Lehmann's bounds on three ¹A₁ levels of He₄H⁷⁺ (centred tetrahedron, R = 0.8 bohr)

Two electrons move in the continuum around fixed nuclei: He(1), He(2), He(3) and He(4) form a regular tetrahedron, at a distance R from H at its centre, where R = 0.8. In atomic units Ĥ = h₁ + h₂ + 1/r₁₂, with h = −∇²/2 − 1/r_H − 2/r_He(1) − 2/r_He(2) − 2/r_He(3) − 2/r_He(4). Energies omit the nuclear repulsion, 4·2/0.8 + 6·4/1.3064 ≈ 28.371. The point group is Td, with H at (0, 0, 0) and He(1) at (0.46, 0.46, 0.46) and the others placed by symmetry. In the sector ¹A₁ (totally symmetric), the levels are E₀ ≤ E₁ ≤ …, with each multiplet counted once. Enclose the lowest few together.

Energy bounds are rounded outwards (lower ones and ρ down, upper ones up), and certified gaps are rounded up. Heights above E₀ and their percentages come from the printed bounds.

The states of h below −2.18 are counted by the eigenvalues above 1 of its Birman–Schwinger kernel. Expanding that in 1925 Sturmians, with a bound on the rest, shows that eigenvalue number 27 is at most 0.955, so there are only 26: 4×a₁ + 5×t₂ + 2×e + t₁. Gaussian orbitals |i⟩ approximate those, and 2×t₂ + 2×a₁ + e more, marked °, allow for correlation. Bounds on their residuals prove h ≥ Σ eᵢ|i⟩⟨i| − 2.18(1 − P), where P projects on all 36. These are the main ones used below, with their radius about the centre of charge, their mean inverse distance from each kind of centre (which shows where they sit) and their e:

orbital | √⟨r²⟩ | ⟨1/r_H⟩ | ⟨1/r_He(1)⟩ | e
1a₁ | 0.738 | 1.94 | 1.25 | −9.478
1t₂ | 0.997 | 1.20 | 1.20 | −6.924
2a₁ | 1.44 | 1.27 | 0.82 | −4.715
2t₂ | 1.38 | 0.87 | 0.85 | −4.278
3a₁ | 2.1 | 0.76 | 0.67 | −2.871
4a₁ | 2.4 | 0.58 | 0.52 | −2.546
5a₁° | 1.8 | 1.57 | 1.10 | −1.410

Without repulsion a configuration has its bare energy, the sum of its e. A state with an electron outside P is only known to lie above −9.478 − 2.18 = −11.658, a ceiling on every bound from these orbitals. Bazley's projection restores part of the repulsion: by Cauchy–Schwarz, 1/r₁₂ is at least the operator that is (Q r₁₂ Q)⁻¹ on a set Q of configurations and 0 elsewhere, so that replacement lowers every level.

Alone in Q, a configuration is lifted by 1/⟨r₁₂⟩, which is less than its true ⟨1/r₁₂⟩, while the others stay at their bare energies. The lowest few are:

sector | configuration | bare | ⟨r₁₂⟩ | bare + 1/⟨r₁₂⟩ | ⟨1/r₁₂⟩
¹A₁ | (1a₁)² | −9.478 − 9.478 = −18.956 | 0.9583 | −17.91 | 1.34
¹A₁ | 1a₁ 2a₁ | −9.478 − 4.715 = −14.193 | 1.456 | −13.51 | 1.02
¹A₁ | (1t₂)² | −6.924 − 6.924 = −13.848 | 1.130 | −12.96 | 1.34
¹A₁ | 1a₁ 3a₁ | −9.478 − 2.871 = −12.349 | 2.085 | −11.87 | 0.672
¹A₁ | 1a₁ 4a₁ | −9.478 − 2.546 = −12.024 | 2.362 | −11.60 | 0.543
¹A₁ | 1t₂ 2t₂ | −6.924 − 4.278 = −11.202 | 1.463 | −10.52 | 0.967
¹A₁ | 1a₁ 5a₁° | −9.478 − 1.410 = −10.888 | 1.645 | −10.28 | 1.05

That projection supplies a ρ ≤ Eₙ. Take the lowest n Ritz functions ψ of K correlated Gaussians, with upper bounds λ and residuals r = (Ĥ − λ)ψ. If their matrix of (Ĥ − x)(Ĥ − ρ) has k negative eigenvalues, then at least k levels lie between x and ρ, so Eₙ₋ₖ > x. That is Lehmann's bound. Even with half its kinetic energy, h is certified to stay above −11.4. So with T the electrons' kinetic energy and any s > 0, Ĥ + c ≥ (T + s)/2 for c = 22.8 + s/2. Dividing the product by Ĥ + c gives a weighted bound, in which (ρ + c)μ takes the place of ‖r‖² when x is near λ, for a certified μ ≥ 2⟨r|(T + s)⁻¹|r⟩. For comparison, "one by one" estimates the gap from applying that to single functions from the top down, each taking as its ρ the better of the result for the level above and Bazley's bound on it.

¹A₁ has 6·7/2 (a₁⊗a₁) + 7·8/2 (t₂⊗t₂) + 3·4/2 (e⊗e) + 1·2/2 (t₁⊗t₁) = 56 configurations. With Q made from the lowest orbitals:

orbitals | size of Q | E₀ ≥ | E₁ ≥ | E₂ ≥ | E₃ ≥
1 | 1 | −17.913 | −14.193 | −13.848 | −12.349
4 | 2 | −17.855 | −14.193 | −12.889 | −12.349
5 | 4 | −17.813 | −13.455 | −12.850 | −12.349
8 | 6 | −17.811 | −13.454 | −12.810 | −12.349
13 | 10 | −17.799 | −13.435 | −12.787 | −12.349
18 | 21 | −17.790 | −13.400 | −12.770 | −11.821
26 | 29 | −17.788 | −13.399 | −12.759 | −11.821
30 | 40 | −17.756 | −13.338 | −12.731 | −11.756
36 | 56 | −17.740 | −13.318 | −12.688 | −11.753

Take n = 3, ρ = −11.753, s = 5 and c = 25.3. In brackets is each Ritz value's gap to its weighted lower bound, with both rounded outwards:

K | λ₀ | λ₁ | λ₂ | seconds
3 | −17.418 (1.561) | −13.008 (5.349) | −12.275 (4.181) | 0.8
6 | −17.628 (0.314) | −13.091 (2.540) | −12.499 (2.604) | 1.8
12 | −17.665 (0.133) | −13.225 (0.745) | −12.557 (1.161) | 5.2
24 | −17.686 (0.032) | −13.257 (0.190) | −12.589 (0.248) | 14
48 | −17.6912 (0.0044) | −13.266 (0.022) | −12.595 (0.040) | 48
96 | −17.69192 (0.00047) | −13.2669 (0.0028) | −12.5961 (0.0054) | 180

At K = 96, the certified gaps compare with the estimates from the matrix's diagonal alone:

level | ‖r‖²/(ρ − λ) | unweighted gap | μ(ρ + c)/(ρ − λ) | weighted gap | one by one
E₀ | 0.552/5.93892 ≈ 0.093 | 0.094 | 0.000203·13.547/5.93892 ≈ 0.00046 | 0.00047 | 0.00055
E₁ | 0.638/1.5139 ≈ 0.42 | 0.43 | 0.000306·13.547/1.5139 ≈ 0.0027 | 0.0028 | 0.0058
E₂ | 0.682/0.8431 ≈ 0.81 | 0.81 | 0.000330·13.547/0.8431 ≈ 0.0053 | 0.0054 | 0.0053

level | leading configurations (uncertified) | best enclosure | height above E₀
E₀ | (1a₁)² 98% | [−17.69239, −17.69192] | —
E₁ | 1a₁ 2a₁ 94% | [−13.2697, −13.2669] | [4.42222, 4.42549] (±0.037%)
E₂ | (1t₂)² 94% | [−12.6015, −12.5961] | [5.09042, 5.09629] (±0.058%)